Delsarte–Yudin and Cohn–Woo three-point bounds for 7 axes on ℝP² with the Gaussian core exp(−4r²)

N = 7 undirected axes in ℝ³ act as classical particles. Two at an angle θ have the distance r = sin θ. The energy E sums exp(−4r²) over all 21 pairs, and E₀ is its minimum.

Bounds are rounded outwards (lower ones down, upper ones up). The percentages that pairs and triples leave or close come from the printed bounds.

With t = cos²θ, a pair has f(t) = exp(4t − 4). The zonal polynomials of ℝP² are P₁ = (3t − 1)/2, P₂ = (35t² − 30t + 3)/8, P₃ = (231t³ − 315t² + 105t − 5)/16, P₄ = (6435t⁴ − 12012t³ + 6930t² − 1260t + 35)/128, … By the addition theorem, each structure factor S_k = 1 + (2/7) Σ_pairs P_k(t) is a sum of squares. For h = Σ c_k P_k,
E = 24.5 c₀ − 3.5 h(1) + Σ_pairs (f − h) + 3.5 Σ_(k≥1) c_k S_k,
so E₀ ≥ 24.5 c₀ − 3.5 h(1) if h ≤ f and c₁, c₂, … ≥ 0.

Where should h touch f? The uniform moments are ⟨t^j⟩ = 1/3, 1/5, 1/7, … If S₁ to S_m vanished, a particle's 6 partners would have Σ t^j = 7⟨t^j⟩ − 1 = 4/3, 2/5, 0, … up to j = m. Rule m, the Gauss or Radau quadrature for these sums, puts w partners at each root t of a polynomial. As f's derivatives are nonnegative, its Hermite interpolant there is an h ≤ f. Each has c_k ≥ 0, and proves E₀ ≥ 3.5 Σ w f. The last column is the rule's own 1 + Σ w P_(m+1)(t), which no real configuration can make negative. All entries are calculated from the unrounded t and w.
m | polynomial | t (w) | f(t) | lower bound | S_(m+1)
1 | 9t − 2 | 2/9 (6) | 0.04455 | 0.935 | −0.45
2 | t(10t − 3) | 0 (1.56), 3/10 (4.44) | 0.01832, 0.06081 | 1.0456 | 1.7
At m = 3, 35t² + 30t − 9 has a root outside (0, 1). Rule 2 has S₄ = 1.7, S₅ = −0.56, S₆ = 2.0, S₇ = 1.2, S₈ = 0.36. Imposing S_k ≥ 0 up to k = 14 gives 1.05159.

For an explicit h of degree 2, round the nodes to 0, 0.3, 0.3 (doubled where h is tangent). Calculated unrounded and shown to 5 decimals, f's divided differences are
order 0: 0.01832, 0.06081, 0.06081
order 1: 0.14165, 0.24324
order 2: 0.33864
h = 0.01832 + 0.14165t + 0.33864t(t − 0.3)
= 0.01832 + 0.04006t + 0.33864t²
= 0.0994 + 0.22021 P₁ + 0.0774 P₂.
Here f − h = t(t − 0.3)² f⁽³⁾(ξ)/6 ≥ 0, h(1) = 0.39701 and E₀ ≥ 1.045.

Could real particles follow rule 2? Call its shells A, B. The polynomials ℓ_a = Σ ℓ_ak P_k that are 1 on shell a and 0 on the others are −0.1111 − 2.2222 P₁, 1.1111 + 2.2222 P₁. Sums of their products would be uniform averages, so a pair in shell c, at t, would carry 7 Σ ℓ_ak ℓ_bk P_k(t)/n_k − ℓ_a(1)δ_bc − ℓ_b(1)δ_ac triangles with the other sides a and b, where n_k = 1, 5 counts harmonics. The table uses the unrounded t and ℓ.
ab on c | Gram determinant (best signs) | count
AA on A | 1 | 1.296
AB on A | 0.7 | −0.741
BB on A | 0.4 | 5.185
AA on B | 0.7 | −0.259
AB on B | 0.4 | 1.815
BB on B | 0.429 | 1.63
The count is negative for AB on A and AA on B.

For three distinct particles x, y, z let u = x·y, v = x·z, p = y·z − uv and q = (1 − u²)(1 − v²). The zonal polynomials of the azimuths about x become Q₀ = 1, Q₁ = p, Q₂ = 2p² − q, Q₃ = 4p³ − 3pq, Q₄ = 8p⁴ − 8p²q + q², Q₅ = 16p⁵ − 20p³q + 5pq², … Averaged over triples, for i, j of the parity of k, M_k[i, j] = 5⟨u^i v^j Q_k⟩ + ⟨u^(i+j) (1 − u²)^k⟩ is positive semidefinite, by the same addition theorem, and the Gram determinant requires q ≥ p². A semidefinite program adds this up to total degree D, and interval arithmetic verifies its bound.
D | moments | nearest shells t (w) with w > 0.06, uncertified | lower bound | seconds
8 | 14 | 0.01 (1.3), 0.14 (1.2), 0.33 (3.6) | 1.05536 | 0.2
12 | 33 | 0 (0.9), 0.11 (1.7), 0.33 (3.4) | 1.06014133 | 1.6

The best of 1000 numerical descents has, numerically, the point group Oh, 2 kinds of site (4 + 3) and the Delaunay coordinations 4 (×3), 6 (×4). Its pairs lie at t = 0 (×3), 1/9 (×6), 1/3 (×12), where f = 0.01832, 0.02857, 0.06948. Its verified energy gives 1.06014133 ≤ E₀ ≤ 1.06014134. Pairs alone leave 0.81% of the upper bound. Triples close 44.1% of that at D = 8 and over 99.9% at D = 12, leaving under 10⁻⁵%.

At D = 12 the gain over pairs (uncertified) falls to under 1% without M₁, under 1% without M₂ and 5% without M₃. It stays above 95% without any one of q ≥ p², M₀, M₄ and M₅. These tests don't cover the other constraints. No pair's slack can exceed the gap, so interval bounds on it show that a ground state has every r in [0.816, 0.817], [0.942, 0.943] or [0.999, 1].